Bosons with frustrated hopping on the Union Jack lattice at filling 1/2

Each site of the infinite Union Jack lattice (a square lattice of A sites, with a B site in every square joined to its corners) holds any number of bosons, n = b†b. An A site (1/2 of all) has 4 square bonds and 4 diagonal bonds, and a B site has 4 diagonal bonds.
H = Σ_square K_ij + Σ_diagonal K_ij + Σ u_i, with K_ij = b_i†b_j + h.c. and u = 10n(n − 1).
Bound e, the lowest energy per site at mean density ⟨n⟩ = 1/2.

Bounds and percentage ranges are rounded outwards (lower ends down, upper ends up). Gaps and other percentages come from the printed numbers.

Anderson's bound writes H as a sum of overlapping cluster Hamiltonians h, each at least its lowest level. A chemical potential handles the density: replacing u by v = u + n shifts e by 0.5. Each h conserves N = Σ n, so small N can be diagonalized (levels at or near the minimum are rounded down, to certified floors). For the tail of large N, h is bounded by a sum of one-site floors, since ±K_ij ≤ n_i + n_j.
A square bond has h = K₁₂ + (1/8)(v₁ + v₂). On |0, 2⟩, |1, 1⟩, |2, 0⟩ it is [11/4, √2, 0; √2, 1/4, √2; 0, √2, 11/4]. For N = 0…2 the lowest levels are 0, −0.8751, −0.858. For whole n the floor is 1.25n² − 2.125n ≥ 2n − 3.25 on each end, so h ≥ 2N − 6.5, which is at least −0.5 from N = 3 on.
A diagonal bond, from A to B, has h = K₁₂ + (1/8)v₁ + ¼v₂. On |0, 2⟩, |1, 1⟩, |2, 0⟩ it is [11/2, √2, 0; √2, 3/8, √2; 0, √2, 11/4]. For N = 0…2 the lowest levels are 0, −0.8145, −0.559. For whole n the floor is 1.25n² − 2.125n ≥ 2n − 3.25 on A and 2.5n² − 3.25n ≥ 2n − 2.75 on B, so h ≥ 2N − 6, which is at least 0 from N = 3 on.
So e ≥ −0.5 − 0.8751 + 2 × (−0.8145) ≥ −3.005.

Trial states bound e from above. The best Gutzwiller product of one-site states that was found has probabilities P(0), P(1), … ≈ 0.472, 0.516, 0.012, <0.001, … with |⟨b⟩| = 0.60 on A, and 0.542, 0.456, 0.002, <0.001, … with |⟨b⟩| = 0.54 on B; its phases are optimized over a 4-site cell. From its unrounded amplitudes, on-site energy 0.1404 and hopping −1.0252 give e ≤ −0.884. Products of clusters of 2 sites, holding 1/4 of the diagonal bonds, give −0.893. Those of 3 sites, holding 1/6 of the square bonds and 1/3 of the diagonal bonds, give −0.900. Those of 4 sites, holding 1/4 of the square bonds and 1/2 of the diagonal bonds, give −0.907.

In the table, a cluster's bonds first have equal weights within a class, each with its share of its ends. Then each u, n and bond gets its own weight. The chemical potential is optimized for every entry. Sectors up to the listed N are certified one by one. Gaps from the reweighted bounds to −0.907 are relative to T = 1.04, the size of the hopping energy in the cluster product.
clusters | sites | N ≤ | states in the largest sector | e ≥ (equal) | e ≥ (reweighted) | gap | seconds
bonds | 2, 2 | 24 | 25 | −3.003 | −3.001 | 201% | 1
pairs of adjacent bonds of one class | 3, 3, 3 | 5 | 21 | −2.599 | −2.532 | 156% | 0.6
triangles | 3 | 5 | 21 | −1.186 | −1.186 | 27% | 0.08
two triangles on one bond | 4, 4 | 6 | 84 | −1.524 | −1.134 | 22% | 0.8

Once averaged over the lattice's symmetries, a state has the same ⟨n⟩, ⟨u⟩ and ⟨K⟩ throughout each class, and reweighting exploits that. The optimum of the equally weighted two triangles on one bond has these uncertified averages (leaving out a cluster whose bonds' best weights are nearly 0, where any missing share lies):
part | averages | its best share of the class's u or K
α: 2 A sites of degree 2 | ⟨n⟩ = 0.58, ⟨u⟩ = 0.44 | 0.47
β: 1 A site of degree 3 | ⟨n⟩ = 0.54, ⟨u⟩ = 0.11 | 0.53
γ: 1 B site of degree 3 | ⟨n⟩ = 0.42, ⟨u⟩ = 0.01 | 1.00
2 square bonds α–β | ⟨K⟩ = −0.91 | 1.00
2 diagonal bonds α–γ | ⟨K⟩ = −0.81 | 0.50
1 diagonal bond β–γ | ⟨K⟩ = 0.55 | 0.50
After reweighting, ⟨u⟩ = 0.19 on A sites, ⟨u⟩ = 0.04 on B sites, ⟨K⟩ = −0.54 on square bonds and ⟨K⟩ = −0.36 on diagonal bonds. Leaving the weights of n, of u or of the bonds unoptimized gives −1.144, −1.145 or −1.479. With all weights free, also making equivalent sites agree on every P(n) up to n = 4 adds nothing visible. Thus −1.134 ≤ e ≤ −0.907, and the Gutzwiller bound is too high by 2.2% to 25% of T.

With the hopping scaled by s, using reweighted two triangles on one bond:
s | e ≥ | Gutzwiller e ≤ | its largest |⟨b⟩|
1/4 | −0.260 | −0.195 | 0.53
1/2 | −0.538 | −0.407 | 0.55
3/4 | −0.830 | −0.637 | 0.58
5/4 | −1.455 | −1.149 | 0.63
3/2 | −1.791 | −1.431 | 0.65
2 | −2.499 | −2.041 | 0.70
As e is concave in s, the true hopping energy at s = 1 is at least (−2.499 + 0.907)/1 = −1.592 and at most (−0.907 + 0.26)/0.75 < −0.862.